Limits on short-range order in an alloy on the close-packed bilayer

The infinite close-packed bilayer consists of the integer points (x, y, z) with z = 0 or 1 and x − y ≡ z mod 3, with metric R² = x² + xy + y² + 2z². A fraction θ of the sites hold solute atoms (n = 1), and the rest host atoms (n = 0). Each symmetry class of pairs has a mean P = ⟨nᵢnⱼ⟩ and a Warren–Cowley parameter α = (P − θ²)/(θ − θ²).

class | R² | example | pairs per site
1 | 3 | (0,0,0) to (1,1,0), Δz = 0 | 3
1′ | 3 | (0,0,0) to (1,0,1), Δz = ±1 | 3/2
3 | 9 | (0,0,0) to (3,0,0), Δz = 0 | 3
3′ | 9 | (0,0,0) to (2,1,1), Δz = ±1 | 3

Bound α₃′ from both sides, over all arrangements with (θ, α₁, α₁′, α₃) = (1/4, −0.3, −0.25, 0.3), (2/5, 0.5, −0.6, 0.25), (1/4, 0.15, 0.4, 0.05), (1/4, 0.05, 0.15, 0.7) or (1/6, −0.15, 0.1, 0.6).

An inequality that holds in every state of a small cluster can be averaged over all the cluster's symmetry images. That makes it a linear constraint on the moments (θ, P₁, P₁′, P₃, P₃′) in any configuration, periodic or not. Below, a, b, c, … are the values on a cluster's sites, in order, and brackets give the classes of their pairs. Coexisting domains of periodic structures attain any weighted mean of their moments.

For (1/4, −0.3, −0.25, 0.3), P = (1 + 3α)/16.
Trivially P₁ ≥ 0, so α₁ ≥ −1/3. Let I be solute atoms only where 3x + z ≡ 0 mod 9 (6-site cell), with moments (1/6, 0, 0, 1/6, 0). Let II be solute atoms only where y ≡ 0 mod 3 (6-site cell), with moments (1/3, 0, 1/9, 1/3, 1/9). The mixture (1/2) I + (1/2) II attains it.
On the pair a (0,0,0), b (1,1,0) [in class 1], L₁ = ⟨a(1−b)⟩ = θ − P₁ ≥ 0.
P₁ = θ − L₁ ≤ 1/4, so α₁ ≤ 1. Let III be the pure host, with moments (0, 0, 0, 0, 0). Let IV be the pure solute, with moments (1, 1, 1, 1, 1). The mixture (3/4) III + (1/4) IV attains it.

Now fix α₁ = −0.3, so that P₁ = 1/160.
Trivially P₁′ ≥ 0, so α₁′ ≥ −1/3. Let V be solute atoms only where y + 2z ≡ 0 mod 4 (8-site cell), with moments (1/4, 0, 0, 1/12, 1/12). Let VI be solute atoms only at (1,−2,0), (2,−1,0), (0,0,0), (−2,1,0), (4,1,0), (3,3,0), (7,0,1), (2,1,1), (0,2,1), (−2,3,1), (1,3,1), (0,5,1), with periods (4,4,0), (−4,8,0) (32-site cell), with moments (3/8, 3/16, 0, 1/16, 1/8). The mixture (1/60) III + (19/20) V + (1/30) VI attains it.
On the regular tetrahedron a (2,−1,0), b (0,0,0), c (1,1,0), d (1,0,1) [ab, ac, bc in class 1; ad, bd, cd in 1′], the integer N = a+b+c−d has ⟨N⟩ = 2θ and ⟨N²⟩ = 4θ + 6P₁ − 6P₁′, so N(N−1) ≥ 0 gives L₂ = θ + 3P₁ − 3P₁′ ≥ 0.
P₁′ = (θ + 3P₁ − L₂)/3 ≤ 43/480, so α₁′ ≤ 13/90. Let VII be solute atoms only where x + y + z ≡ 0 mod 2 (4-site cell), with moments (1/2, 1/6, 1/3, 1/6, 1/3). The mixture (43/160) III + (111/160) II + (3/80) VII attains it.

Now fix α₁′ = −0.25, so that P₁ = 1/160 and P₁′ = 1/64.
Trivially P₃ ≥ 0, so α₃ ≥ −1/3. Let VIII be solute atoms only at (0,0,0), (0,2,1), with periods (2,2,0), (−2,4,0) (8-site cell), with moments (1/4, 0, 0, 0, 0). Let IX be solute atoms only at (0,0,0), (2,1,1), with periods (2,2,0), (−2,4,0) (8-site cell), with moments (1/4, 0, 1/12, 0, 1/12). Let X be solute atoms only at (2,−1,0), (0,0,0), (4,1,0), (0,−1,1), (1,0,1), (5,1,1), with periods (3,3,0), (−3,6,0) (18-site cell), with moments (1/3, 1/9, 2/9, 0, 0). The mixture (3/160) III + (71/80) VIII + (3/80) IX + (9/160) X attains it.
On a (0,0,0), b (1,1,0), c (−1,2,0), d (0,3,0), e (1,0,1), f (−1,1,1), g (0,2,1), add these lines, whose means follow the arrows:
  2a − (b + c + e + f + g) → −3θ
  bc + bd + cd + ef + eg + fg → 6P₁
  3dg + ae + af + be + bg + cf + cg → 9P₁′
  −3ad → −3P₃
  bf + ce − 2ag → 0, in a further class 2, with R² = 6
Over 2⁷ states the least sum is −1, so L₃ = 1 − 3θ + 6P₁ + 9P₁′ − 3P₃ ≥ 0.
P₃ = (1 − 3θ + 6P₁ + 9P₁′ − L₃)/3 ≤ 137/960, so α₃ ≤ 77/180. Let XI be solute atoms only where 3x + z ≡ 0, 3 mod 9 (6-site cell), with moments (1/3, 1/6, 0, 1/3, 0). The mixture (57/320) I + (103/160) V + (9/64) II + (3/80) XI attains it.

Now fix α₃ = 0.3, so that P₁ = 1/160, P₁′ = 1/64 and P₃ = 19/160.
On the sites of L₃, add:
  2a − (b + c + d + e + f + g) → −4θ
  bc + bd + cd + ef + eg + fg → 6P₁
  3dg + be + bg + cf + cg → 7P₁′
  −2ad → −2P₃
  de + df → 2P₃′
  bf + ce − 2ag → 0, in class 2
Over 2⁷ states the least sum is −1, so L₄ = 1 − 4θ + 6P₁ + 7P₁′ − 2P₃ + 2P₃′ ≥ 0.
P₃′ = (4θ + 2P₃ + L₄ − 1 − 6P₁ − 7P₁′)/2 ≥ 29/640, so α₃′ ≥ −11/120. The mixture (57/320) I + (23/80) VIII + (57/160) V + (9/64) II + (3/80) XI attains it.
On the tetrahedron a (0,0,0), b (0,3,0), c (1,0,1), d (−1,1,1) [cd in 1; ac, ad in 1′; ab in 3; bc, bd in 3′], N = a−b+c+d has ⟨N⟩ = 2θ and ⟨N²⟩ = 4θ + 2P₁ + 4P₁′ − 2P₃ − 4P₃′, so N(N−1) ≥ 0 gives L₅ = θ + P₁ + 2P₁′ − P₃ − 2P₃′ ≥ 0.
P₃′ = (θ + P₁ + 2P₁′ − P₃ − L₅)/2 ≤ 27/320, so α₃′ ≤ 7/60. Let XII be solute atoms only where y + 2z ≡ 0, 1 mod 4 (8-site cell), with moments (1/2, 1/6, 1/6, 1/3, 1/3). The mixture (11/320) III + (3/32) I + (3/4) V + (27/320) II + (3/80) XII attains it. These bounds on α₃′ span 16% of a lone pair's range, −1/3 to 1.

For (2/5, 0.5, −0.6, 0.25), P = (4 + 6α)/25, so P₁ = 7/25, P₁′ = 2/125 and P₃ = 11/50.
On a (0,0,0), b (−1,2,0), c (2,2,0), d (0,3,0), e (1,0,1), f (−1,1,1), g (2,1,1), k (1,3,1), add:
  −(a + b + c + d + e + f + g + k) → −8θ
  ae + af + bf + cg + ck + dk → 6P₁′
  ad + bc + ek + fg → 4P₃
  ag + bg + bk + ce + de + df → 6P₃′
Over 2⁸ states the least sum is −2, so L₆ = 1 − 4θ + 3P₁′ + 2P₃ + 3P₃′ ≥ 0.
P₃′ = (4θ + L₆ − 1 − 3P₁′ − 2P₃)/3 ≥ 14/375, so α₃′ ≥ −23/45. Let XIII be solute atoms only where x − y ≡ 0, 7 mod 9 (6-site cell), with moments (1/3, 1/9, 1/9, 0, 0). Let XIV be solute atoms only where x − y ≡ 0, 3 mod 9 (6-site cell), with moments (1/3, 2/9, 0, 1/6, 0). Let XV be solute atoms only where z ≡ 1 mod 2 (2-site cell), with moments (1/2, 1/2, 0, 1/2, 0). The mixture (28/375) VIII + (18/125) XIII + (3/25) XIV + (112/375) VI + (136/375) XV attains it.
On (0,0,0), (1,1,0), (0,−1,1) [ab in 1; ac in 1′; bc in 3′], (a−b+c)(a−b+c−1) ≥ 0 gives L₇ = θ − P₁ + P₁′ − P₃′ ≥ 0.
P₃′ = θ − P₁ + P₁′ − L₇ ≤ 17/125, so α₃′ ≤ −1/10. Let XVI be solute atoms only where x − y ≡ 0, 4 mod 9 (6-site cell), with moments (1/3, 1/9, 0, 0, 2/9). The mixture (9/250) III + (27/50) XVI + (51/125) XV + (2/125) IV attains it. These bounds on α₃′ span 25% of a lone pair's range, −2/3 to 1. They rule out α₃′ = 0.

For (1/4, 0.15, 0.4, 0.05), P = (1 + 3α)/16, so P₁ = 29/320, P₁′ = 11/80 and P₃ = 23/320.
On a (−2,1,0), b (1,1,0), c (−1,2,0), d (0,3,0), e (1,4,0), f (0,−1,1), g (1,0,1), k (2,1,1), l (0,2,1), m (3,2,1), add:
  2(b + l) → 4θ
  −(bg + bk + cl + dl) − 2bl → −6P₁′
  −(ab + be + fl + lm) → −4P₃
  ag + al + bf + bm + cf + ck + dg + dm + ek + el → 10P₃′
Over 2¹⁰ states the least sum is 0, so L₈ = 2θ − 3P₁′ − 2P₃ + 5P₃′ ≥ 0.
P₃′ = (3P₁′ + 2P₃ + L₈ − 2θ)/5 ≥ 9/800, so α₃′ ≥ −41/150. Let XVII be solute atoms only where y ≡ 0, 1 mod 4 (8-site cell), with moments (1/2, 1/6, 1/3, 1/3, 1/6). The mixture (159/640) III + (21/160) I + (63/128) X + (27/320) XVII + (7/160) XV only reaches −31/120.
On (0,0,0), (−1,2,0), (2,1,1) [ab in 1; ac, bc in 3′], (a+b−c)(a+b−c−1) ≥ 0 gives L₉ = θ + P₁ − 2P₃′ ≥ 0.
P₃′ = (θ + P₁ − L₉)/2 ≤ 109/640, so α₃′ ≤ 23/40. Let XVIII be solute atoms only at (0,0,0), (2,2,0), (1,4,0), (1,0,1), (2,1,1), (0,5,1), with periods (3,3,0), (−3,6,0) (18-site cell), with moments (1/3, 1/9, 1/9, 0, 2/9). The mixture (291/640) III + (81/640) XVI + (27/640) XVIII + (117/320) VII + (7/640) IV attains it. These bounds on α₃′ span 64% of a lone pair's range, −1/3 to 1.

For (1/4, 0.05, 0.15, 0.7), P = (1 + 3α)/16, so P₁ = 23/320, P₁′ = 29/320 and P₃ = 31/160.
On a (0,0,0), b (−2,1,0), c (1,1,0), d (−1,2,0), e (2,2,0), f (0,3,0), g (1,4,0), k (0,−1,1), l (1,0,1), m (−1,1,1), o (2,1,1), p (0,2,1), r (3,2,1), s (1,3,1), add:
  6(c + p) + a + b + e + g + k + m + r + s → 20θ
  ab + cd + cf + eg + km + lp + op + rs − (ac + bd + ce + fg + kl + mp + or + ps) → 0, in class 1
  −(ak + bm + er + gs) − 2(am + es) − 3(cl + co + dp + fp) − 8cp → −28P₁′
  −(af + de + ls + mo) − 4(bc + cg + kp + pr) → −20P₃
  4(bp + ck + cr + gp) + 3(bl + dk + fr + go) + 2(do + fl) + ao + ds + el + fm → 36P₃′
  ap + cm + cs + ep − 2(bk + gr) → 0, in class 2
Over 2¹⁴ states the least sum is 0, so L₁₀ = 5θ − 7P₁′ − 5P₃ + 9P₃′ ≥ 0.
P₃′ = (7P₁′ + 5P₃ + L₁₀ − 5θ)/9 ≥ 113/2880, so α₃′ ≥ −67/540. The mixture (171/1280) III + (21/40) I + (63/1280) X + (153/640) XVII + (17/320) XV only reaches −29/240.
On (0,0,0), (0,3,0), (1,0,1) [ac in 1′; ab in 3; bc in 3′], (a−b+c)(a−b+c−1) ≥ 0 gives L₁₁ = θ + P₁′ − P₃ − P₃′ ≥ 0.
P₃′ = θ + P₁′ − P₃ − L₁₁ ≤ 47/320, so α₃′ ≤ 9/20. The mixture (143/320) III + (63/320) II + (27/80) XII + (1/160) XV + (1/80) IV attains it. These bounds on α₃′ span 43% of a lone pair's range, −1/3 to 1.

For (1/6, −0.15, 0.1, 0.6), P = (1 + 5α)/36, so P₁ = 1/144, P₁′ = 1/24 and P₃ = 1/9.
On the sites of L₅, N = b+c+d−a has ⟨N⟩ = 2θ and ⟨N²⟩ = 4θ + 2P₁ − 4P₁′ − 2P₃ + 4P₃′, so N(N−1) ≥ 0 gives L₁₂ = θ + P₁ − 2P₁′ − P₃ + 2P₃′ ≥ 0.
P₃′ = (2P₁′ + P₃ + L₁₂ − θ − P₁)/2 ≥ 1/96, so α₃′ ≥ −1/8. Let XIX be solute atoms only where y ≡ 0 mod 4 (8-site cell), with moments (1/4, 0, 1/12, 1/12, 0). The mixture (25/96) III + (3/8) I + (5/24) XIX + (3/32) II + (1/16) X attains it.
On a (1,−2,0), b (2,−1,0), c (0,0,0), d (3,0,0), e (4,1,0), f (−1,2,0), g (2,2,0), k (0,3,0), l (−2,4,0), m (3,−1,1), o (1,0,1), p (−1,1,1), r (2,1,1), s (0,2,1), t (1,3,1), add:
  3(b + c + d + f + g + k) + 2(m + p + t) + o + r + s → 27θ
  4(mo + mr + op + ps + rt + st) + 2(bd + cf + gk + or + os + rs) + ab + ac + bc + de + dg + eg + fk + fl + kl → 45P₁
  bm + cp + dm + fp + gt + kt − (bo + co + dr + fs + gr + ks) → 0, in class 1′
  −(bf + bg + cd + ck + dk + fg + ms + ot + pr) → −9P₃
  −(am + ap + em + et + lp + lt) − 4(bp + bs + cm + cr + ds + dt + fr + ft + gm + go + ko + kp) → −54P₃′
Over 2¹⁵ states the least sum is 0, so L₁₃ = 3θ + 5P₁ − P₃ − 6P₃′ ≥ 0.
P₃′ = (3θ + 5P₁ − P₃ − L₁₃)/6 ≤ 61/864, so α₃′ ≤ 37/120. Let XX be solute atoms only where 4x − y ≡ 0, 7 mod 18 (12-site cell), with moments (1/6, 0, 0, 0, 1/12). The mixture (73/192) III + (9/32) XX + (19/64) II + (1/32) XII + (1/96) VII only reaches 49/160. These bounds on α₃′ span 36% of a lone pair's range, −1/5 to 1.

The searches whose results were kept took 2 s.